Consistent marginals for the spin-½ XXZ J₁–J₂ chain with a field along x

Each site n ∈ ℤ has a spin Sₙ of length ½ (ħ = 1), and

H = Σₙ [SˣₙSˣₙ₊₁ + SʸₙSʸₙ₊₁ + 2 (SᶻₙSᶻₙ₊₁ + SᶻₙSᶻₙ₊₂) + SˣₙSˣₙ₊₂ + SʸₙSʸₙ₊₂ − 0.75 Sˣₙ].

Bound the ground-state energy per site, e, by requiring a cluster's density matrix to look translation invariant.

Gaps and percentages come from the printed, rounded numbers, unless stated otherwise.

On S₁…S₅, sharing each term equally among its copies gives

K = (1/4) (Sˣ₁Sˣ₂ + Sʸ₁Sʸ₂ + Sˣ₂Sˣ₃ + Sʸ₂Sʸ₃ + Sˣ₃Sˣ₄ + Sʸ₃Sʸ₄ + Sˣ₄Sˣ₅ + Sʸ₄Sʸ₅) + (1/2) (Sᶻ₁Sᶻ₂ + Sᶻ₂Sᶻ₃ + Sᶻ₃Sᶻ₄ + Sᶻ₄Sᶻ₅) + (1/3) (Sˣ₁Sˣ₃ + Sʸ₁Sʸ₃ + Sˣ₂Sˣ₄ + Sʸ₂Sʸ₄ + Sˣ₃Sˣ₅ + Sʸ₃Sʸ₅) + (2/3) (Sᶻ₁Sᶻ₃ + Sᶻ₂Sᶻ₄ + Sᶻ₃Sᶻ₅) − (3/20) (Sˣ₁ + Sˣ₂ + Sˣ₃ + Sˣ₄ + Sˣ₅),

whose translates add up to H. The lowest of the 32 levels of K is −0.9053. So e ≥ −0.906 (bounds are verified and rounded outwards). Averaged over translations, the true state has the same reduced density matrix (marginal) on S₁…S₄ and S₂…S₅, and minimizing ⟨K⟩ under that condition raises the bound to −0.752. To see what matters, each row below requires one more operator to have the same mean on all its copies in the cluster. Each was picked for its gain and simplicity, from up to 13 tried at that step.

operator | copies' means in the previous optimal density matrix | e ≥ | part of the full gain so far | lost if only this row is dropped (from unrounded values)
Sˣₙ | 0.29, 0.02, −0.14, 0.02, 0.29 | −0.841 | 42% | 39%
SˣₙSˣₙ₊₂ | −0.137, −0.214, −0.137 | −0.818 | 57% | 20%
SᶻₙSᶻₙ₊₁ | −0.081, −0.002, −0.002, −0.081 | −0.787 | 77% | 4%
SʸₙSʸₙ₊₁ | −0.044, −0.006, −0.006, −0.044 | −0.781 | 81% | 6%
SᶻₙSᶻₙ₊₂ | −0.176, −0.207, −0.176 | −0.776 | 84% | 3%

The multipliers of these conditions add terms that cancel between translates. Rounded, they give the certificate

K′ = 0.24 (Sˣ₁Sˣ₂ + Sʸ₁Sʸ₂) + 0.26 (Sˣ₂Sˣ₃ + Sʸ₂Sʸ₃) + 0.26 (Sˣ₃Sˣ₄ + Sʸ₃Sʸ₄) + 0.24 (Sˣ₄Sˣ₅ + Sʸ₄Sʸ₅) + 0.32 Sᶻ₁Sᶻ₂ + 0.68 Sᶻ₂Sᶻ₃ + 0.68 Sᶻ₃Sᶻ₄ + 0.32 Sᶻ₄Sᶻ₅ + 0.34 (Sˣ₁Sˣ₃ + Sʸ₁Sʸ₃) + 0.32 (Sˣ₂Sˣ₄ + Sʸ₂Sʸ₄) + 0.34 (Sˣ₃Sˣ₅ + Sʸ₃Sʸ₅) + 0.82 Sᶻ₁Sᶻ₃ + 0.36 Sᶻ₂Sᶻ₄ + 0.82 Sᶻ₃Sᶻ₅ − 0.12 Sˣ₁ − 0.04 Sˣ₂ − 0.43 Sˣ₃ − 0.04 Sˣ₄ − 0.12 Sˣ₅ + 0.28 Sˣ₁Sˣ₃ − 0.56 Sˣ₂Sˣ₄ + 0.28 Sˣ₃Sˣ₅ − 0.2 Sʸ₁Sʸ₂ + 0.2 Sʸ₂Sʸ₃ + 0.2 Sʸ₃Sʸ₄ − 0.2 Sʸ₄Sʸ₅.

The lowest of the 32 levels of K′ is −0.7815. So e ≥ −0.782. The last row's −0.776 uses the multipliers before rounding, and the full −0.752 uses all the conditions, in separate certificates.

Matrix-product states of bond dimension χ give e ≤ −0.621 (χ = 2), −0.664 (χ = 4), −0.670 (χ = 8), −0.671 (χ = 16) and −0.673 (χ = 32). The best product state found has −0.535, so the correlation energy is about 0.138. The table's three lower bounds impose no condition, equal means for the terms of H, and equal marginals. The gap from the third to −0.673 is given relative to the correlation energy.

cluster | states | no condition | terms of H | marginals | gap | time
S₁S₂S₃ | 8 | −1.125 | −1 | −1 | 237% | 0.4 s
S₁…S₄ | 16 | −1.059 | −1 | −1 | 237% | 0.02 s
S₁…S₅ | 32 | −0.906 | −0.761 | −0.752 | 57% | 0.04 s
S₁…S₆ | 64 | −0.849 | −0.755 | −0.736 | 46% | 0.1 s
S₁…S₇ | 128 | −0.796 | −0.735 | −0.712 | 28% | 3 s

Hence −0.712 ≤ e ≤ −0.673. The lower bound comes from the marginals on S₁…S₇, by a separate certificate that is not printed. On S₁…S₇, operators outside H close 37% of the gap left at −0.735.

uncertified mean | optimum on 5 spins | on 7 | trial state
SˣₙSˣₙ₊₁ + SʸₙSʸₙ₊₁ | −0.048 | −0.044 | −0.049
SᶻₙSᶻₙ₊₁ | −0.022 | −0.021 | −0.023
SˣₙSˣₙ₊₂ + SʸₙSʸₙ₊₂ | −0.258 | −0.256 | −0.206
SᶻₙSᶻₙ₊₂ | −0.177 | −0.168 | −0.163
Sˣₙ | 0.063 | 0.043 | 0.060
SˣₙSˣₙ₊₂ | −0.123 | −0.127 | −0.099
SʸₙSʸₙ₊₁ | −0.024 | −0.022 | −0.025

The optimum has entropy 1.98 bits on S₁…S₅ but 2.30 on S₁…S₄, a drop that no translation-invariant state can have. On S₁…S₇ the drop is 0.61 bits.

With coefficient g on O = Sˣₙ, equal marginals within S₁…S₆ and freshly optimized trial states with χ ≤ 16 give:

g | e ≥ | e ≤ | product state | gap | ⟨O⟩ at the optimum | in the trial state
−0.375 | −0.724 | −0.660 | −0.509 | 42% | 0.005 | 0.005
−0.75 | −0.736 | −0.671 | −0.535 | 48% | 0.066 | 0.059
−1.125 | −0.771 | −0.701 | −0.579 | 57% | 0.112 | 0.098
−1.5 | −0.827 | −0.746 | −0.641 | 77% | 0.162 | 0.155
−2.25 | −0.949 | −0.880 | −0.819 | 113% | 0.164 | 0.239